A local energy with a node for a linear rotor in an axial field

(a) A linear rotor has H = L² + V with V = 10 cos²θ − cos⁴θ, in units of its rotational constant. E₀ < E₁ < … are its levels with L_z = 2. Bound the excited level E₁.
(b) As in (a), with V = 10 cos²θ − 4 cos⁴θ.
(c) As in (a), with V = 10 cos²θ − 16 cos⁴θ.

Bounds are rounded outwards (lower ones down, upper ones up). Gaps and percentages come from the rounded numbers as printed.

(a) Writing ψ = f(θ) sin²θ e^(2iϕ) turns H into −∇² + V on f, where ∇²f = f″ + 5f′ cot θ, with weight sin⁵θ, and V gains the constant 6. With c = cos θ ∈ [−1, 1] and the constant 6 included, V = −c⁴ + 10c² + 6.

Let ξ = P exp(−∫W dθ) have one node in 0 < θ < π. States that vanish at ξ's node form a subspace of codimension one, on which Barta's argument works on each side, so E₁ ≥ inf U with U = Hξ/ξ = V + div W − W² + (2WP′ − ∇²P)/P and div W = W′ + 5W cot θ. W is chosen to cancel the pole, and primes mean d/dθ.

Take P = c and W = 0. Then
  2WP′ − ∇²P = 6c
  V + div W − W² = −c⁴ + 10c² + 6
  U = −c⁴ + 10c² + 12
  U − 12 = 10c² − c⁴ = c²(10 − c²) ≥ 0
so E₁ ≥ 12.

Upper bound. The eigenvalues of H on any two-dimensional subspace, its Ritz values, lie above E₀ and E₁ in turn. Take φ = 1 and the orthogonal χ = c. Matrix elements are taken as (g, Hh) = ∫(g′h′ + Vgh). Averaging over the normalized measure, ⟨cⁿ⁺²⟩/⟨cⁿ⟩ = (n + 1)/(n + 7) and odd moments vanish, so ⟨c²⟩ = 1/7, ⟨c⁴⟩ = 1/21 and ⟨c⁶⟩ = 5/231. Then
  (φ, Hφ) = ⟨−c⁴ + 10c² + 6⟩ = −1/21 + 10/7 + 6 = 155/21
  (φ, Hχ) = ⟨−c⁵ + 10c³ + 6c⟩ = 0
  (χ, Hχ) = ⟨−c⁶ + 10c⁴ + 5c² + 1⟩ = −5/231 + 10/21 + 5/7 + 1 = 167/77
  ‖χ‖² = ⟨c²⟩ = 1/7
The Ritz values solve (E − 155/21)(E − 167/11) = 0, so E₀ ≤ 155/21 < 7.39 and E₁ ≤ 167/11 < 15.19.

So 12.00 ≤ E₁ ≤ 15.19, a gap of 41% of the spacing E₁ − E₀ (7.77). Numerically (uncertified) E₁ ≈ 15.000. On the same scale the lower bound misses it by 39%, and the upper by 2.4%.

(b) With c = cos θ ∈ [−1, 1] and the constant 6 included, V = −4c⁴ + 10c² + 6.

Take P = c and W = 0. Then
  2WP′ − ∇²P = 6c
  V + div W − W² = −4c⁴ + 10c² + 6
  U = −4c⁴ + 10c² + 12
  U − 12 = 10c² − 4c⁴ = c²(10 − 4c²) ≥ 0
so E₁ ≥ 12.

Take P = c and W = −(2c/3) sin θ. Then
  2WP′ − ∇²P = 22c/3 − 4c³/3 = (22/3 − 4c²/3)c
  V + div W − W² = −32c⁴/9 + 44c²/9 + 20/3
  U = −32c⁴/9 + 32c²/9 + 14
  U − 14 = 32c²/9 − 32c⁴/9 = (32/9)c²(1 − c²) ≥ 0
so E₁ ≥ 14.

Upper bound. Take φ = 1 and the orthogonal χ = c. Averaging over the normalized measure, ⟨cⁿ⁺²⟩/⟨cⁿ⟩ = (n + 1)/(n + 7) and odd moments vanish, so ⟨c²⟩ = 1/7, ⟨c⁴⟩ = 1/21 and ⟨c⁶⟩ = 5/231. Then
  (φ, Hφ) = ⟨−4c⁴ + 10c² + 6⟩ = −4/21 + 10/7 + 6 = 152/21
  (φ, Hχ) = ⟨−4c⁵ + 10c³ + 6c⟩ = 0
  (χ, Hχ) = ⟨−4c⁶ + 10c⁴ + 5c² + 1⟩ = −20/231 + 10/21 + 5/7 + 1 = 162/77
  ‖χ‖² = ⟨c²⟩ = 1/7
The Ritz values solve (E − 152/21)(E − 162/11) = 0, so E₀ ≤ 152/21 < 7.24 and E₁ ≤ 162/11 < 14.73.

So 14.00 ≤ E₁ ≤ 14.73, a gap of 9.7% of the spacing E₁ − E₀ (7.49). Numerically (uncertified) E₁ ≈ 14.621. On the same scale the lower bounds 12.00 and 14.00 miss it by 35% and 8.3%, and the upper by 1.5%.

(c) With c = cos θ ∈ [−1, 1] and the constant 6 included, V = −16c⁴ + 10c² + 6.

Take P = c and W = (2c/3) sin θ. Then
  2WP′ − ∇²P = 4c³/3 + 14c/3 = (4c²/3 + 14/3)c
  V + div W − W² = −140c⁴/9 + 128c²/9 + 16/3
  U = −140c⁴/9 + 140c²/9 + 10
  U − 10 = 140c²/9 − 140c⁴/9 = (140/9)c²(1 − c²) ≥ 0
so E₁ ≥ 10.

Upper bound. Take φ = 1 and the orthogonal χ = c. Averaging over the normalized measure, ⟨cⁿ⁺²⟩/⟨cⁿ⟩ = (n + 1)/(n + 7) and odd moments vanish, so ⟨c²⟩ = 1/7, ⟨c⁴⟩ = 1/21 and ⟨c⁶⟩ = 5/231. Then
  (φ, Hφ) = ⟨−16c⁴ + 10c² + 6⟩ = −16/21 + 10/7 + 6 = 20/3
  (φ, Hχ) = ⟨−16c⁵ + 10c³ + 6c⟩ = 0
  (χ, Hχ) = ⟨−16c⁶ + 10c⁴ + 5c² + 1⟩ = −80/231 + 10/21 + 5/7 + 1 = 142/77
  ‖χ‖² = ⟨c²⟩ = 1/7
The Ritz values solve (E − 20/3)(E − 142/11) = 0, so E₀ ≤ 20/3 < 6.67 and E₁ ≤ 142/11 < 12.91.

So 10.00 ≤ E₁ ≤ 12.91, a gap of 47% of the spacing E₁ − E₀ (6.23). Numerically (uncertified) E₁ ≈ 12.883. On the same scale the lower bound misses it by 46%, and the upper by 0.43%.